Two-electron density-matrix bounds for triplet CN⁺, (8e, 8o)

The bond length is set to 1.23 Å. H is the Coulomb Hamiltonian of 8 electrons in the 8 natural orbitals of a ³B₁ CASSCF/def2-TZVP solution, with 2 inner orbitals (2 a₁) kept full. This finite model is defined by its integrals in double precision, and its lower bounds say nothing about the continuum.

Orbitals (C2v labels; main atomic weights):
1 (a₁): σ; N 2s 57%, C 2s 18%
2 (a₁): σ; N 2p 51%, N 2s 24%
3 (b₂): π; N 2p 58%, C 2p 41%
4 (a₁): σ on C; C 2p 44%, C 2s 40%
5 (b₁): π; N 2p 56%, C 2p 42%
6 (b₂): π*; C 2p 57%, N 2p 41%
7 (b₁): π*; C 2p 55%, N 2p 43%
8 (a₁): σ*; C 2p 33%, N 2p 27%, C 2s 18%

The determinant Φ with occupations |22211000⟩ and unpaired spins up lies at −91.7570 hartree. E is H's lowest triplet eigenvalue, in millihartree (mEh) from there, and −E will be called the correlation energy. How closely does each positivity condition bound E, and what does it forbid?

Energy bounds are rounded outwards (lower ones down, upper ones up). The gaps and percentages that follow come from the printed numbers, and are rounded down where marked ≥.

⟨H⟩ is linear in the one- and two-electron density matrices (the moments), so its minimum under conditions that every state obeys is a lower bound, here certified in interval arithmetic. The minimizing moments are called the optimum. With annihilators a, occupations n = a†a and their total N, ⟨B†B⟩ ≥ 0 for any linear combination B of monomials aa (D), a†a† (Q) or a†a (G). For aaa (T1) or a†aa (T2), the three-electron terms cancel in ⟨B†B + BB†⟩ ≥ 0. With S_z = S = 1, the sum rules are ⟨X(N↑ − 5)⟩ = ⟨X(N↓ − 3)⟩ = ⟨XS₊⟩ = 0 for X = 1 or a†a. They fix 10 ↑↑, 15 ↑↓ and 3 ↓↓ electron pairs, and 3, 15 and 10 hole pairs. The 876 distinct moments fill blocks of these sizes.
operators | A₁ | A₂ | B₁ | B₂
D, Q, ΔS_z = 0 | 24 | 8 | 16 | 16
D, Q, ΔS_z = ±1 | 8 | 4 | 8 | 8
G, ΔS_z = 0 | 48 | 16 | 32 | 32
G, ΔS_z = ±1 | 24 | 8 | 16 | 16
T1, ΔS_z = ±1/2 | 64 | 48 | 56 | 56
T1, ΔS_z = ±3/2 | 12 | 16 | 14 | 14
T2, ΔS_z = ±1/2 | 224 | 144 | 184 | 184
T2, ΔS_z = ±3/2 | 64 | 48 | 56 | 56

H couples Φ by V = 177 mEh to a function with occupations |22011200⟩ that lies Δ = 810 above it, so those two alone reach about Δ/2 − √(V² + Δ²/4) = −37. Full CI (592 ³B₁ functions) gives a state Ψ with the leading weights |22211000⟩ 0.896, |22011200⟩ 0.021, |22110110⟩ 0.014, |21121100⟩ 0.012, |21220010⟩ 0.012, |22111100⟩ 0.0061 and occupations 1.984, 1.938, 1.911, 1.020, 0.976, 0.095, 0.055, 0.021. Another triplet lies only about 4.1 mEh higher, so an optimum may resemble a mixture of states more than Ψ. Ψ proves E ≤ −145.87 and is numerically exact, so a lower bound's gap to that is its own slack. Among cheaper upper bounds, CISD (91 functions) gives −133.7, CISDT (288 functions) gives −138.5 and CISDTQ (502 functions) gives −145.55, with excitations counted by orbital occupations.

In the ladder, Pauli caps each spin orbital at one electron. An eigenvalue is the least value of a condition's mean square over B with coefficients of norm 1, and the last column has those below −10⁻⁵ of the next two conditions, at each optimum.
conditions | E ≥ | gap | gap over −E | seconds | eigenvalues
D | −4589 | 4443.13 | 3046% | 0.3 | Q −2.8, G −12
D+Pauli | −3535 | 3389.13 | 2323% | 0.3 | Q −1.0, G −4.2
DQ | −1398 | 1252.13 | 858% | 0.4 | G −1.9, T1 −0.38
DG | −200.9 | 55.03 | 38% | 0.4 | Q −0.067, T1 −0.065
DQG | −180.8 | 34.93 | 24% | 0.5 | T1 −0.024, T2 −0.032
DQG+T1 | −164.62 | 18.75 | 13% | 0.9 | T2 −0.0083
DQG+T2 | −148.34 | 2.47 | 1.7% | 7.2 | T1 −0.0016
DQG+T1+T2 | −148.27 | 2.40 | 1.6% | 7.2 | –

D alone lets orbital 2 [σ] hold 3.67 electrons, and Pauli closes 24% of the D gap.

The D+Pauli optimum violates Q, for example on orbitals 1, 2 [σ]. Take B₁ = a†₂↑a†₂↓ and B₂ = a†₁↑a†₁↓.
rounded mean of | Ψ | D+Pauli
B₁†B₁ = (1−n₂↑)(1−n₂↓) = 1 − n₂↑ − n₂↓ + n₂↑n₂↓ | 0.009 | 0.284
B₂†B₂ = (1−n₁↑)(1−n₁↓) = 1 − n₁↑ − n₁↓ + n₁↑n₁↓ | 0.002 | 0.006
B₁†B₂ = a₂↓a₂↑a†₁↑a†₁↓ = a†₁↑a†₁↓a₂↓a₂↑ | 0.003 | −1.031
In the last column the cross term's size exceeds the Cauchy–Schwarz limit √(0.284×0.006) = 0.041. For B = B₁ + B₂, ⟨B†B⟩ = 0.284 + 0.006 − 2×1.031 = −1.772, against 0.017 in Ψ. In all, Q closes 63% of the D+Pauli gap. Imposing this 2×2 block alone gives E ≥ −3452, or 3.9% of the gain from Q. All of Q on these 2 orbitals gives E ≥ −3412, or 5.8% of that gain.

The DQ optimum violates G, for example on orbitals 5 [π] and 7 [π*]. Take B₁ = a†₇↓a₅↓ and B₂ = a†₅↑a₇↑.
rounded mean of | Ψ | DQ
B₁†B₁ = n₅↓(1−n₇↓) = n₅↓ − n₅↓n₇↓ | 0.009 | −0.127
B₂†B₂ = (1−n₅↑)n₇↑ = n₇↑ − n₅↑n₇↑ | 0.032 | −0.222
B₁†B₂ = a†₅↓a₇↓a†₅↑a₇↑ = a†₅↑a†₅↓a₇↓a₇↑ | 0.000 | −0.581
The last column's −0.222 for B₂ is already impossible, and the cross term makes it worse. For B = B₁ + B₂, ⟨B†B⟩ = −0.127 − 0.222 − 2×0.581 = −1.511, against 0.041 in Ψ. In all, G closes 97% of the DQ gap. Imposing this 2×2 block alone gives E ≥ −1381, or 1.4% of the gain from G. All of G on these 2 orbitals gives E ≥ −1369, or 2.4% of that gain.

The DG optimum violates Q, for example on orbitals 1, 2 [σ], 3, 5 [π] and 6, 7 [π*]. Take B₁ = a†₅↓a†₇↑, B₂ = a†₃↓a†₆↑ and B₃ = a†₁↓a†₂↑.
rounded mean of | Ψ | DG
B₁†B₁ = (1−n₅↓)(1−n₇↑) = 1 − n₅↓ − n₇↑ + n₅↓n₇↑ | 0.952 | 0.512
B₂†B₂ = (1−n₃↓)(1−n₆↑) = 1 − n₃↓ − n₆↑ + n₃↓n₆↑ | 0.015 | 0.403
B₃†B₃ = (1−n₁↓)(1−n₂↑) = 1 − n₁↓ − n₂↑ + n₁↓n₂↑ | 0.003 | 0.012
B₁†B₂ = a₇↑a₅↓a†₃↓a†₆↑ = a†₃↓a†₆↑a₇↑a₅↓ | 0.001 | −0.016
B₁†B₃ = a₇↑a₅↓a†₁↓a†₂↑ = a†₁↓a†₂↑a₇↑a₅↓ | 0.048 | 0.078
B₂†B₃ = a₆↑a₃↓a†₁↓a†₂↑ = a†₁↓a†₂↑a₆↑a₃↓ | −0.001 | −0.068
For B = B₁ − B₂ − 5B₃, the last column gives ⟨B†B⟩ = 0.512 + 0.403 + 25×0.012 + 2×0.016 − 10×0.078 − 10×0.068 = −0.213, against 0.550 in Ψ. In all, Q closes 37% of the DG gap. Imposing this 3×3 block alone gives E ≥ −200.6, or 1.5% of the gain from Q. All of Q on these 6 orbitals gives E ≥ −190.9, or 50% of that gain.

The DQG optimum violates T1, for example on orbitals 3 [π] and 6 [π*]. For B = a₆↑a₃↓a₃↑ (braces are anticommutators), {B†, B} = n₃↑n₃↓n₆↑ + (1−n₃↑)(1−n₃↓)(1−n₆↑) = 1 − n₃↑ − n₃↓ − n₆↑ + n₃↑n₃↓ + n₃↑n₆↑ + n₃↓n₆↑ has the mean 0.004 in Ψ, but −0.012 in that optimum. In all, T1 closes 46% of the DQG gap. Imposing this inequality alone gains next to nothing. All of T1 on these 2 orbitals gains next to nothing.

The DQG optimum violates T2, for example on orbitals 3, 5 [π] and 6, 7 [π*]. Take B₁ = a†₅↑a₃↓a₃↑ and B₂ = a†₇↑a₆↑a₃↓.
rounded mean of | Ψ | DQG
{B₁†, B₁} = n₃↑n₃↓(1−n₅↑) + (1−n₃↑)(1−n₃↓)n₅↑ = n₅↑ + n₃↑n₃↓ − n₃↑n₅↑ − n₃↓n₅↑ | 0.039 | 0.044
{B₂†, B₂} = n₃↓n₆↑(1−n₇↑) + (1−n₃↓)(1−n₆↑)n₇↑ | 0.027 | 0.007
{B₁†, B₂} = −[n₃↓ + (1−n₃↓)]a†₃↑a†₇↑a₆↑a₅↑ = −a†₃↑a†₇↑a₆↑a₅↑ | −0.028 | −0.040
In the last column the cross term's size exceeds the Cauchy–Schwarz limit √(0.044×0.007) = 0.018. For B = B₁ + B₂, ⟨B†B + BB†⟩ = 0.044 + 0.007 − 2×0.040 = −0.029, against 0.010 in Ψ. In all, T2 closes 93% of the DQG gap. Imposing this 2×2 block alone gives E ≥ −180.6, or 0.6% of the gain from T2. All of T2 on these 4 orbitals gives E ≥ −176.4, or 14% of that gain.

The DQG+T1 optimum violates T2, for example on orbitals 1, 2 [σ] and 8 [σ*]. Take B₁ = a†₁↑a₈↓a₁↓ and B₂ = a†₂↑a₈↓a₁↓.
rounded mean of | Ψ | DQG+T1
{B₁†, B₁} = (1−n₁↑)n₁↓n₈↓ + n₁↑(1−n₁↓)(1−n₈↓) = n₁↑ − n₁↑n₁↓ − n₁↑n₈↓ + n₁↓n₈↓ | 0.0053 | 0.0055
{B₂†, B₂} = n₁↓(1−n₂↑)n₈↓ + (1−n₁↓)n₂↑(1−n₈↓) | 0.0037 | 0.0009
{B₁†, B₂} = −[n₁↓n₈↓ − (1−n₁↓)(1−n₈↓)]a†₂↑a₁↑ = (1 − n₁↓ − n₈↓)a†₂↑a₁↑ | 0.0020 | 0.0035
In the last column the cross term's size exceeds the Cauchy–Schwarz limit √(0.0055×0.0009) = 0.0022. For B = B₁ − 2B₂, ⟨B†B + BB†⟩ = 0.0055 + 4×0.0009 − 4×0.0035 = −0.0049, against 0.0121 in Ψ. In all, T2 closes 87% of the DQG+T1 gap. Imposing this 2×2 block alone gives E ≥ −164.60, or 0.1% of the gain from T2. All of T2 on these 3 orbitals gives E ≥ −164.44, or 1.1% of that gain.

The optima's moments, here and above, are uncertified. In this selection, n with no arrow counts both spins, and S is an orbital's spin.
rounded mean of | Ψ | DQG+T1+T2 | DQG+T1 | DQG | DQ
n₁ | 1.984 | 1.983 | 1.979 | 1.972 | 1.446
n₂ | 1.938 | 1.930 | 1.894 | 1.882 | 1.114
n₃ | 1.911 | 1.741 | 1.546 | 1.518 | 1.122
n₄ | 1.020 | 1.023 | 1.036 | 1.031 | 0.974
n₅ | 0.976 | 1.136 | 1.329 | 1.356 | 1.121
n₆ | 0.095 | 0.095 | 0.099 | 0.109 | 0.869
n₇ | 0.055 | 0.069 | 0.090 | 0.104 | 0.871
n₈ | 0.021 | 0.022 | 0.027 | 0.029 | 0.483
a†₆↑a†₆↓a₃↓a₃↑ | −0.145 | −0.123 | −0.098 | −0.104 | −0.572
a†₇↑a†₇↓a₂↓a₂↑ | −0.065 | −0.066 | −0.072 | −0.087 | −0.235
a†₆↑a†₆↓a₂↓a₂↑ | −0.046 | −0.050 | −0.060 | −0.071 | −0.228
S₄·S₅ | 0.231 | 0.189 | 0.131 | 0.121 | 0.055
S₃·S₆ | −0.018 | −0.012 | −0.009 | −0.004 | 0.501

So −148.27 ≤ E ≤ −145.87. CISD provably holds at least 133.7/180.8 ≥ 73.9% of the correlation energy by DQG, and 133.7/148.27 ≥ 90.1% by DQG+T1+T2.